Tsirelson's bound for a Bell operator with 5 + 3 observables

Hermitian operators Aᵢ on one system and Bⱼ on another all square to 1. Let E₀ be the least mean of H over all such operators and all states. Does the bound for numbers ±1 still hold?
  (a) H = A₁(B₁ + 2B₂ + 2B₃) + A₂(B₁ − B₂ − B₃) + A₃(B₁ + 2B₂ − 2B₃) + A₄(B₁ + B₂ + B₃) + A₅(B₁ + B₂ − B₃)
  (b) H = A₁(2B₁ + 2B₂ + B₃) + A₂(2B₁ − B₂ + 3B₃) + A₃(3B₁ − 2B₂ − 3B₃) + A₄(3B₁ + 2B₂ + B₃) + A₅(B₁ − 3B₂ + 3B₃)
  (c) H = A₁(B₁ + B₂ + B₃) + A₂(B₁ − B₂ − B₃) + A₃(B₁ − B₂ − B₃) + A₄(B₁ + B₂ + B₃) + A₅(B₁ + B₂ − B₃)
  (d) H = A₁(2B₁ + 2B₂ + B₃) + A₂(2B₁ + 2B₂ + B₃) + A₃(2B₁ − B₂ − B₃) + A₄(3B₁ + 3B₂ − B₃) + A₅(2B₁ + 2B₂ + B₃)

Bounds are rounded outwards (lower ones down, upper ones up). Percentages come from the rounded numbers as printed.

(a) Write H = Σ AᵢCᵢ. With numbers ±1, the best A's give −Σ|Cᵢ|, and B₁ = 1 loses nothing. The signs of the B's give Σ|Cᵢ| = 11 for +++, 11 for ++−, 7 for +−+, 9 for +−−. So classically H ≥ −11.

For operators, with braces for anticommutators,
  C₁² = 9 + 2{B₁, B₂} + 2{B₁, B₃} + 4{B₂, B₃}
  C₂² = 3 − {B₁, B₂} − {B₁, B₃} + {B₂, B₃}
  C₃² = 9 + 2{B₁, B₂} − 2{B₁, B₃} − 4{B₂, B₃}
  C₄² = 3 + {B₁, B₂} + {B₁, B₃} + {B₂, B₃}
  C₅² = 3 + {B₁, B₂} − {B₁, B₃} − {B₂, B₃}
Weights are chosen roughly in proportion to 1/√⟨Cᵢ²⟩ at a numerical minimum of ⟨H⟩. The anticommutators cancel or fit into squares: W = 2C₁² + 5C₂² + 2C₃² + 3C₄² + 3C₅² = 69 + 9{B₁, B₂} − 5{B₁, B₃} + 5{B₂, B₃} = 90 − [(1/3)(5B₁ − 5B₂ + 3B₃)² + (2/3)(B₁ − B₂)²] ≤ 90. As ⟨AᵢCᵢ⟩² ≤ ⟨Cᵢ²⟩, Cauchy–Schwarz gives ⟨H⟩² ≤ (1/2 + 1/5 + 1/2 + 1/3 + 1/3)·90 = 168, and E₀ ≥ −2√42 ≥ −12.9615.

In a singlet, spin components along unit vectors a and b have the mean product −a·b, so an Aᵢ along Cᵢ gives minus its length. With Pauli matrices Z and X, take B₁ = Z, B₂ = (4/5)Z + (3/5)X, B₃ = −(5/13)Z + (12/13)X. Then
  C₁ = (119/65)Z + (198/65)X, of length √53365/65
  C₂ = (38/65)Z − (99/65)X, of length √11245/65
  C₃ = (219/65)Z − (42/65)X, of length 3√221/13
  C₄ = (92/65)Z + (99/65)X, of length √18265/65
  C₅ = (142/65)Z − (21/65)X, of length √20605/65
and ⟨H⟩ ≤ −12.9036, which breaks the classical bound.

Hence −12.9615 ≤ E₀ ≤ −12.9036, a gap of 3.0% of the trial state's violation of the classical bound (12.9036 − 11 = 1.9036).

(b) The signs of the B's give Σ|Cᵢ| = 18 for +++, 18 for ++−, 18 for +−+, 10 for +−−. So classically H ≥ −18.

For operators,
  C₁² = 9 + 4{B₁, B₂} + 2{B₁, B₃} + 2{B₂, B₃}
  C₂² = 14 − 2{B₁, B₂} + 6{B₁, B₃} − 3{B₂, B₃}
  C₃² = 22 − 6{B₁, B₂} − 9{B₁, B₃} + 6{B₂, B₃}
  C₄² = 14 + 6{B₁, B₂} + 3{B₁, B₃} + 2{B₂, B₃}
  C₅² = 19 − 3{B₁, B₂} + 3{B₁, B₃} − 9{B₂, B₃}
Then W = 5C₁² + 3C₂² + 5C₃² + 4C₄² + 4C₅² = 329 − 4{B₁, B₂} + 7{B₁, B₃} + 3{B₂, B₃} = 346 − [(1/2)(4B₁ + 2B₂ − 3B₃)² + (B₁ − B₃)² + (1/2)B₃²] ≤ 346. So ⟨H⟩² ≤ (1/5 + 1/3 + 1/5 + 1/4 + 1/4)·346 = 6401/15, and E₀ ≥ −20.6576.

Take B₁ = Z, B₂ = X, B₃ = (12/13)Z + (5/13)X. Then
  C₁ = (38/13)Z + (31/13)X, of length √2405/13
  C₂ = (62/13)Z + (2/13)X, of length 2√962/13
  C₃ = (3/13)Z − (41/13)X, of length √10
  C₄ = (51/13)Z + (31/13)X, of length √3562/13
  C₅ = (49/13)Z − (24/13)X, of length √2977/13
and ⟨H⟩ ≤ −20.4943, which breaks the classical bound.

Hence −20.6576 ≤ E₀ ≤ −20.4943, a gap of 6.5% of the trial state's violation of the classical bound (20.4943 − 18 = 2.4943).

(c) The signs of the B's give Σ|Cᵢ| = 9 for +++, 7 for ++−, 5 for +−+, 9 for +−−. So classically H ≥ −9.

For operators,
  C₁² = 3 + {B₁, B₂} + {B₁, B₃} + {B₂, B₃}
  C₂² = 3 − {B₁, B₂} − {B₁, B₃} + {B₂, B₃}
  C₃² = 3 − {B₁, B₂} − {B₁, B₃} + {B₂, B₃}
  C₄² = 3 + {B₁, B₂} + {B₁, B₃} + {B₂, B₃}
  C₅² = 3 + {B₁, B₂} − {B₁, B₃} − {B₂, B₃}
Then W = 3C₁² + 3C₂² + 3C₃² + 3C₄² + 4C₅² = 48 + 4{B₁, B₂} − 4{B₁, B₃} + 8{B₂, B₃} = 66 − [2(B₁ − 2B₂ + 2B₃)²] ≤ 66. So ⟨H⟩² ≤ (1/3 + 1/3 + 1/3 + 1/3 + 1/4)·66 = 209/2, and E₀ ≥ −√418/2 ≥ −10.2226.

Take B₁ = Z, B₂ = (5/13)Z + (12/13)X, B₃ = −(5/13)Z + (12/13)X. Then
  C₁ = Z + (24/13)X, of length √745/13
  C₂ = Z − (24/13)X, of length √745/13
  C₃ = Z − (24/13)X, of length √745/13
  C₄ = Z + (24/13)X, of length √745/13
  C₅ = (23/13)Z, of length 23/13
and ⟨H⟩ ≤ −10.1675, which breaks the classical bound.

Hence −10.2226 ≤ E₀ ≤ −10.1675, a gap of 4.7% of the trial state's violation of the classical bound (10.1675 − 9 = 1.1675).

(d) The signs of the B's give Σ|Cᵢ| = 20 for +++, 18 for ++−, 6 for +−+, 8 for +−−. So classically H ≥ −20.

For operators,
  C₁² = 9 + 4{B₁, B₂} + 2{B₁, B₃} + 2{B₂, B₃}
  C₂² = 9 + 4{B₁, B₂} + 2{B₁, B₃} + 2{B₂, B₃}
  C₃² = 6 − 2{B₁, B₂} − 2{B₁, B₃} + {B₂, B₃}
  C₄² = 19 + 9{B₁, B₂} − 3{B₁, B₃} − 3{B₂, B₃}
  C₅² = 9 + 4{B₁, B₂} + 2{B₁, B₃} + 2{B₂, B₃}
Then W = C₁² + C₂² + 4C₃² + C₄² + C₅² = 70 + 13{B₁, B₂} − 5{B₁, B₃} + 7{B₂, B₃} = 101 − [(1/3)(5B₁ − 7B₂ + 3B₃)² + (2/3)(B₁ − 2B₂)²] ≤ 101. So ⟨H⟩² ≤ (1 + 1 + 1/4 + 1 + 1)·101 = 1717/4, and E₀ ≥ −√1717/2 ≥ −20.7184.

Take B₁ = Z, B₂ = (12/13)Z + (5/13)X, B₃ = (3/5)Z + (4/5)X. Then
  C₁ = (289/65)Z + (102/65)X, of length 17√13/13
  C₂ = (289/65)Z + (102/65)X, of length 17√13/13
  C₃ = (31/65)Z − (77/65)X, of length √6890/65
  C₄ = (336/65)Z + (23/65)X, of length √4537/13
  C₅ = (289/65)Z + (102/65)X, of length 17√13/13
and ⟨H⟩ ≤ −20.6031, which breaks the classical bound.

Hence −20.7184 ≤ E₀ ≤ −20.6031, a gap of 19% of the trial state's violation of the classical bound (20.6031 − 20 = 0.6031).